Temple's bound for an excited level of H₆⁵⁺ as a piece of the simple cubic lattice

Nuclei 1–6, each of charge 1, are fixed at (0,1,1), (1,0,0), (1,1,0), (1,1,1), (1,2,0) and (2,1,1), in units of 3. An electron in ℝ³, at distances r₁, …, r₆ from them, has H = −½Δ − 1/r₁ − … − 1/r₆ in atomic units. We enclose the lowest level E that transforms like z under D₂d, about the centroid, from a trial function's mean ⟨H⟩ and variance σ².

Bounds are rounded outwards (lower ones down, upper ones up), and gaps come from the printed numbers. Each basis's ⟨H⟩ and Eckart's numerator are rounded up, and ρ and Eckart's denominator down.

The point group D₂d makes the sites within {1,2,5,6} and {3,4} equivalent. The distances, which the sums use unrounded, are
site | to 1 | to 2 | to 3 | to 4 | to 5 | to 6 | others' charge/distance, summed
1 | 0 | 5.20 | 4.24 | 3 | 5.20 | 6 | 1.12
3 | 4.24 | 3 | 0 | 3 | 3 | 4.24 | 1.47

All trial functions below have E's symmetry. If ρ is at most the next level of that symmetry, then ⟨(H−E)(H−ρ)⟩ ≥ 0, so E ≥ ⟨H⟩ − σ²/(ρ − ⟨H⟩) once ⟨H⟩ < ρ. Birman–Schwinger with N Sturmian shells on each of the 6 sites and a bounded tail certifies these floors under the first three such levels:
N | lowest | second | third | time
2 | −3.57 | −3.55 | −2.41 | 20 ms
4 | −2.12 | −2.02 | −1.35 | 20 ms
6 | −1.90 | −1.64 | −1.14 | 30 ms
8 | −1.87 | −1.56 | −1.11 | 70 ms
12 | −1.86 | −1.53 | −1.10 | 0.6 s
17 | −1.848 | −1.520 | −1.096 | 9.0 s
So take ρ = −1.52.

As a first trial function u, add up
−2e^(−0.8rᵢ²) − e^(−5rᵢ²) for i = 1,6, and its negative for i = 2,5;
4e^(−0.15rᵢ²) + 10e^(−0.8rᵢ²) + 5e^(−5rᵢ²) for i = 3, and its negative for i = 4.
With T = −½Δ and V = T − H, normalized u has ⟨T⟩ = 0.764, ⟨V⟩ = 2.580, ‖Tu‖² = 1.645, 2⟨Tu,Vu⟩ = 5.996 and ⟨V²⟩ = 7.976. So ⟨H⟩ is in [−1.817, −1.816] and σ² = ‖Hu‖² − ⟨H⟩² ≈ 1.645 − 5.996 + 7.976 − 3.299, from unrounded integrals, is at most 0.326, which gives E ≥ −1.817 − 0.326/0.296 ≥ −2.92.

Now give each site Gaussians with exponents 0.015×2.5ʲ, j = 0–32 for s, 0–16 for p, 0–7 for d and 2–5 for f, and keep their combinations of that symmetry; the interval integrals take 17 s. Temple uses the Ritz vector, and Lehmann's bound is Temple's maximized over the basis, which grows in j or in angular momentum, whichever gives the smaller σ². The split is the percentage of σ² within 0.1 of a site, from 0.1 to 1, and beyond 1 (uncertified).
basis | size | ⟨H⟩ | σ² ≤ | split | Temple | Lehmann | its gap/(−E)
s, j≤4 | 10 | −1.800 | 0.403 | 40/52/8 | −3.24 | −2.97 | 63%
s, j≤7 | 16 | −1.837 | 0.224 | 85/12/3 | −2.55 | −2.41 | 31%
s, j≤11 | 24 | −1.838 | 0.0508 | 80/5/15 | −2.00 | −1.99 | 8.2%
s, j≤16 | 34 | −1.8387 | 0.0142 | 30/17/53 | −1.884 | −1.879 | 2.2%
sp, j≤16 | 85 | −1.8445 | 0.00649 | 64/9/27 | −1.865 | −1.864 | 1.1%
sp, j≤21 | 95 | −1.84458 | 0.00283 | 19/20/61 | −1.8533 | −1.8512 | 0.36%
spd, j≤21 | 135 | −1.84535 | 0.000506 | 86/4/10 | −1.8470 | −1.8468 | 0.079%
spd, j≤26 | 145 | −1.845359 | 0.000120 | 42/17/41 | −1.84573 | −1.84566 | 0.016%
spdf, j≤26 | 169 | −1.845367 | 5.87×10⁻⁵ | 75/7/18 | −1.84555 | −1.84554 | 0.0094%
spdf, j≤32 | 181 | −1.8453670 | 1.92×10⁻⁵ | 24/20/56 | −1.845427 | −1.845411 | 0.0024%
In the last row Temple's bound is 1.92×10⁻⁵/0.325 ≈ 5.9×10⁻⁵ under ⟨H⟩, and beats the Sturmian floor −1.848.

Raising the top exponent from 9.2 to 358 divides σ² by 4.4 and lifts Temple's bound by 0.55, while the unrounded ⟨H⟩ moves by 0.001. A missing cusp costs variance in proportion to (charge × ψ)² at the site. The best ψ has |ψ| = 0.11 at {1,2,5,6} and |ψ| = 0.44 at {3,4}, which, counting every site, predicts shares of 11% and 89%; within 0.1 of the sites, the row spd, j≤21 has 12% and 88%.

Leaving out some of the 181 functions moves the two unrounded bounds as follows:
left out | ⟨H⟩ rises by | Lehmann falls by
j>11 | 4.2×10⁻⁶ | 0.11
exponents up to 0.0375 | 1.0×10⁻⁷ | 1.4×10⁻⁶
p | 0.00060 | 0.0052
d | 0.00058 | 0.0033
f | 8.0×10⁻⁶ | 0.00012
those on {1,2,5,6} | 0.012 | 0.0068
those on {3,4} | 0.085 | 0.038

The second level's floor from N = 4, −2.02, is under E itself and can't serve as ρ. With ρ = −1.64 from N = 6, Temple's last gap would be 9.3×10⁻⁵ in place of 5.9×10⁻⁵. Lehmann's method with two levels under ρ = −1.1 gives E ≥ −1.845386. Its floor for the second level of this symmetry, with the second Ritz value, puts that level in [−1.514757, −1.514664], which is [0.33061, 0.33073] above E. By Eckart's inequality, at most (⟨H⟩ − E)/(ρ − E) ≤ 1.9×10⁻⁵/0.325 ≤ 5.9×10⁻⁵ of the last Ritz vector's squared norm lies outside the true state. Altogether −1.845386 ≤ E ≤ −1.845367.